Frustrating spins 2 and 7/2 on a trigonal bipyramid without equatorial bonds

Sites 1, 2, 4 have spin s = 2; sites 3, 5 have spin s = 7/2. H = Σ J Sᵢ·Sⱼ over 6 bonds:
J = 1 on 1–5, 2–5, 3–4
J = −1 on 1–4, 2–4
J = x on 3–5
As x rises from 0, bound the first point x* at which the ground state's total spin changes.

Bounds are rounded outwards (lower ones down, upper ones up), and the intercepts and slopes of the states' lines are rounded up. Percentages come from the printed bounds.

Write H = A + xB. For x ≤ 0, Lieb–Mattis applies to the sublattices {1,2,4} and {3,5}, of spins 3×2 = 6 and 2×7/2 = 7, so S = 1. Let E be the lowest energy with S = 1, and F that of the other 13 sectors. Certified diagonalization (<0.1 s) gives, at x = 0:
S | multiplets | energy ≥ | slope ⟨B⟩ ≤
0 | 19 | −30.780 | 4.276
1 | 55 | −32.999 | 11.415
2 | 84 | −32.114 | 10.993
3 | 101 | −30.746 | 10.545
4 | 107 | −28.865 | 10.193
The 9 sectors left out have energy ≥ −26.451.

Split B into solvable pieces:
  S₃·S₅ ≥ −(7/2)×(7/2 + 1) = −15.75
So B ≥ −15.75. By Weyl, F ≥ −32.114 − 15.75x while E's state at x = 0 gives E ≤ −32.998 + 11.415x, so x* ≥ 0.884/27.165 ≥ 0.0325.

E and F are concave, so they lie above their chords and below their states' lines ⟨A⟩ + x⟨B⟩. The spin holds while one of E's lines is under F's chords, and has changed once one of F's lines is under E's chords. A coarse scan first finds the spin changed at x = 0.5, so start there.
x = 0.5: E ≥ −29.686 with line −29.122 − 1.125x, and F ≥ −30.129 (S = 2) with line −27.656 − 4.944x.
  −32.998 + 11.415x minus F's chord is −0.884 at 0 and 2.8385 at 0.5, so x* ≥ 0.5×0.884/3.7225 ≥ 0.11.
  −27.656 − 4.944x minus E's chord is 5.343 at 0 and −0.442 at 0.5, so x* ≤ 0.5×5.343/5.785 ≤ 0.47.
x = 0.3: E ≥ −29.958 with line −31.726 + 5.898x, and F ≥ −29.612 (S = 2) with line −30.067 + 1.52x.
  [0, 0.3] is safe: at worst, where two of E's lines meet at 1.272/5.517, −30.366 < −30.192.
  −31.726 + 5.898x minus F's chord is −0.3446 at 0.3 and 1.352 at 0.5, so x* ≥ 0.3 + 0.2×0.3446/1.6966 ≥ 0.340.
  −27.656 − 4.944x minus E's chord is 0.8188 at 0.3 and −0.442 at 0.5, so x* ≤ 0.3 + 0.2×0.8188/1.2608 ≤ 0.430.
x = 0.4: E ≥ −29.659 with line −29.991 + 0.834x, and F ≥ −29.721 (S = 2) with line −28.522 − 2.995x.
  −29.991 + 0.834x minus F's chord is −0.1288 at 0.3 and 0.0636 at 0.4, so x* ≥ 0.3 + 0.1×0.1288/0.1924 ≥ 0.366.
  −28.522 − 2.995x minus E's chord is 0.5375 at 0.3 and −0.061 at 0.4, so x* ≤ 0.3 + 0.1×0.5375/0.5985 ≤ 0.390.
x = 0.38: E ≥ −29.6811 with line −30.2458 + 1.4865x, and F ≥ −29.6666 (S = 2) with line −28.7558 − 2.3966x.
  [0.3, 0.38] is safe: at worst, at 0.38, −29.680 < −29.667.
  −30.2458 + 1.4865x minus F's chord is −0.01433 at 0.38 and 0.0698 at 0.4, so x* ≥ 0.38 + 0.02×0.01433/0.08413 ≥ 0.3834.
  −28.7558 − 2.3966x minus E's chord is 0.014592 at 0.38 and −0.05544 at 0.4, so x* ≤ 0.38 + 0.02×0.014592/0.070032 ≤ 0.3842.

So 0.3834 ≤ x* ≤ 0.3842. The width is 0.21% of the lower end, and Weyl's bound reached 8.5% of that end. To first order in x, S = 0 would cross at (−30.78 + 32.999)/(11.415 − 4.276) ≈ 0.311. Classical spins start to cant near 0.241. Further diagonalization finds a ground state with S = 2 at x = 0.385 and 0.5; S = 3 at x = 1; S = 4 at x = 1.5 and 2; S = 5 at x = 3 and 5; S = 6 at x = 10.